The ground-state spin of Fe₁₄ as a heptagonal prism

All 14 sites are Fe³⁺ (s = 5/2). H = Σ J Sᵢ·Sⱼ over 21 bonds (model values, cm⁻¹):
J = 40 on 1–2, 1–7, 2–3, 3–4, 4–5, 5–6, 6–7, 8–9, 8–14, 9–10, 10–11, 11–12, 12–13, 13–14
J = 30 on 1–8, 2–9, 3–10, 4–11, 5–12, 6–13, 7–14
Without diagonalizing, which total spin from 0 to 35 has the least energy E(S)? M is the total Sᶻ.

Bounds, including those in the coupled state's steps, are rounded outwards (lower ones down, upper ones up). Differences and the percentage come from the printed bounds.

Lieb–Mattis fails on the loop 1–2–3–4–5–6–7–1, with its 7 antiferromagnetic bonds. A best collinear state turns 2, 4, 6, 7, 8, 10, 12 down and frustrates 6–7, 13–14, for an energy −4812.5 + 2×500 = −3812.5 and |M| = 0.

S(A) sums the spins on the sites A, and a ⊗ b → c gives the sizes of two spins and of their sum. In a coupled state Sᵢ acts as gᵢS(A) (projection theorem), with g = 1 at first. Joining A to B adds the energy K times the product S(A)·S(B), where K = Σ J gᵢgⱼ over the bonds between them:
  Align S(1,9) to 5: g = 1/2.
  Align S(2,10) to 5: g = 1/2.
  Align S(3,11) to 5: g = 1/2.
  Align S(4,12) to 5: g = 1/2.
  Align S(5,13) to 5: g = 1/2.
  Align S(6,14) to 5: g = 1/2.
  S(6,14) with S₇, 5 ⊗ 5/2 → 5/2: product (8.75 − 30 − 8.75)/2 = −15, K = 40×(1/2) + 30×(1/2) = 35, energy −525; g scales by (30 − 15)/8.75 = 12/7 and −5/7.
  S(5,13) with S(6,7,14), 5 ⊗ 5/2 → 5/2: product (8.75 − 30 − 8.75)/2 = −15, K = 2×40×(1/2)×(6/7) + 30×(1/2)×(6/7) = 330/7, energy −4950/7; g scales by (30 − 15)/8.75 = 12/7 and −5/7.
  S(4,12) with S(5,6,7,13,14), 5 ⊗ 5/2 → 5/2: product (8.75 − 30 − 8.75)/2 = −15, K = 2×40×(1/2)×(6/7) + 30×(1/2)×(6/7) = 330/7, energy −4950/7; g scales by (30 − 15)/8.75 = 12/7 and −5/7.
  S(3,11) with S(4,5,6,7,12,13,14), 5 ⊗ 5/2 → 5/2: product (8.75 − 30 − 8.75)/2 = −15, K = 2×40×(1/2)×(6/7) + 30×(1/2)×(6/7) = 330/7, energy −4950/7; g scales by (30 − 15)/8.75 = 12/7 and −5/7.
  S(1,9) with S₈, 5 ⊗ 5/2 → 5/2: product (8.75 − 30 − 8.75)/2 = −15, K = 30×(1/2) + 40×(1/2) = 35, energy −525; g scales by (30 − 15)/8.75 = 12/7 and −5/7.
  S(1,8,9) with S(3…7,11,12,13,14), 5/2 ⊗ 5/2 → 5: product (30 − 8.75 − 8.75)/2 = 6.25, K = 40×(625/2401)×(6/7) + 40×(−5/7)×(−750/2401) < 17.85, energy < 111.6; g scales by 1/2 and 1/2.
  S(1,3…9,11,12,13,14) with S(2,10), 5 ⊗ 5 → 0: product (0 − 30 − 30)/2 = −30, K = 4×40×(3/7)×(1/2) + 2×30×(3/7)×(1/2) = 330/7, energy −9900/7.
So min E ≤ −2×525 − 3×4950/7 + 111.6 − 9900/7 < −4474.1, with S = 0. A matrix-product state certifies E(0) ≤ −5007.2. Any sector with a lower bound above that is out.

Split H − 190M into solvable pieces and their symmetry images, whose minima add up to a lower bound. M′ is a piece's own M:
  25 S₁·S₂ − 50M′ is least at 5/2 ⊗ 5/2 → 1: 25×(−7.75) − 50×1 = −243.75 [14 images]
  15 S(1,9)·S(2,8) − 45M′ is least at 5 ⊗ 5 → 2: 15×(−27) − 45×2 = −495 [7 images]
Bonds in several pieces get their full J: 25 + 15 = 40 on 1–2; 2×15 = 30 on 1–8 (and bonds equivalent by symmetry). The pieces' fields total 2×50 + 2×45 = 190 on every site. The sum is −14×243.75 − 7×495 = −6877.5, so at M = S, E(S) ≥ −6877.5 + 190S. That reaches −5007.2 at S ≈ 9.84, and excludes S ≥ 10.

A moment bound minimizes ⟨H⟩ requiring only ⟨O†O⟩ ≥ 0 for spin polynomials O of a given degree (at degree 3, scalars and vectors on connected sites), and that S² acts as S(S+1) in the moments used. Optimality adds two facts about a sector's lowest state: ⟨[H, Sᵢ·Sⱼ×Sₖ]⟩ = 0, and ⟨[O, [H, O]]⟩ ≥ 0 for O = Σ c Sᵢ·Sⱼ. Certified bounds on E(S) (costs are for S = 0), with a dash where one wasn't run:
S | multiplets | degree 1 (7 moments, <0.1 s) ≥ | degree 2 (194, 0.2 s) ≥ | + optimality (194, 0.4 s) ≥ | + degree 3 (725, 1 s) ≥ | trial ≤
0 | 5.6×10⁷ | −6252.3 | −5055.2 | −5040.1 | −5012.4 | −5007.2
1 | 1.7×10⁸ | −6237.1 | −5040.4 | −5024.9 | −4998.1 | −4983.1
2 | 2.6×10⁸ | −6206.9 | −5010.2 | −4994.5 | – | –
3 | 3.4×10⁸ | −6161.4 | −4964.5 | – | – | –
4 | 4.0×10⁸ | −6100.8 | −4903.1 | – | – | –
5 | 4.4×10⁸ | −6025.1 | −4825.9 | – | – | –
6 | 4.5×10⁸ | −5934.2 | −4733.0 | – | – | –
7 | 4.4×10⁸ | −5828.1 | −4624.1 | – | – | –
8 | 4.2×10⁸ | −5707.0 | −4499.2 | – | – | –
9 | 3.8×10⁸ | −5570.6 | −4358.4 | – | – | –
The spins not listed are already excluded.

Degree 1 removes none; degree 2 removes S = 3 to 9; optimality removes S = 2; degree 3 removes S = 1. E(0) is enclosed to 5.2 cm⁻¹ (0.10% of 5007.2). So the ground state has S = 0, as the collinear state suggests. The lowest level of another spin lies between −4998.1 + 5007.2 = 9.1 and −4983.1 + 5012.4 = 29.3 cm⁻¹ higher.

Uncertified, symmetrized ⟨Sᵢ·Sⱼ⟩ at S = 0 in the last relaxation (trial state in brackets), for one bond of each symmetry class: −6.38 (−6.37) on 1–2, −6.84 (−6.84) on 1–8.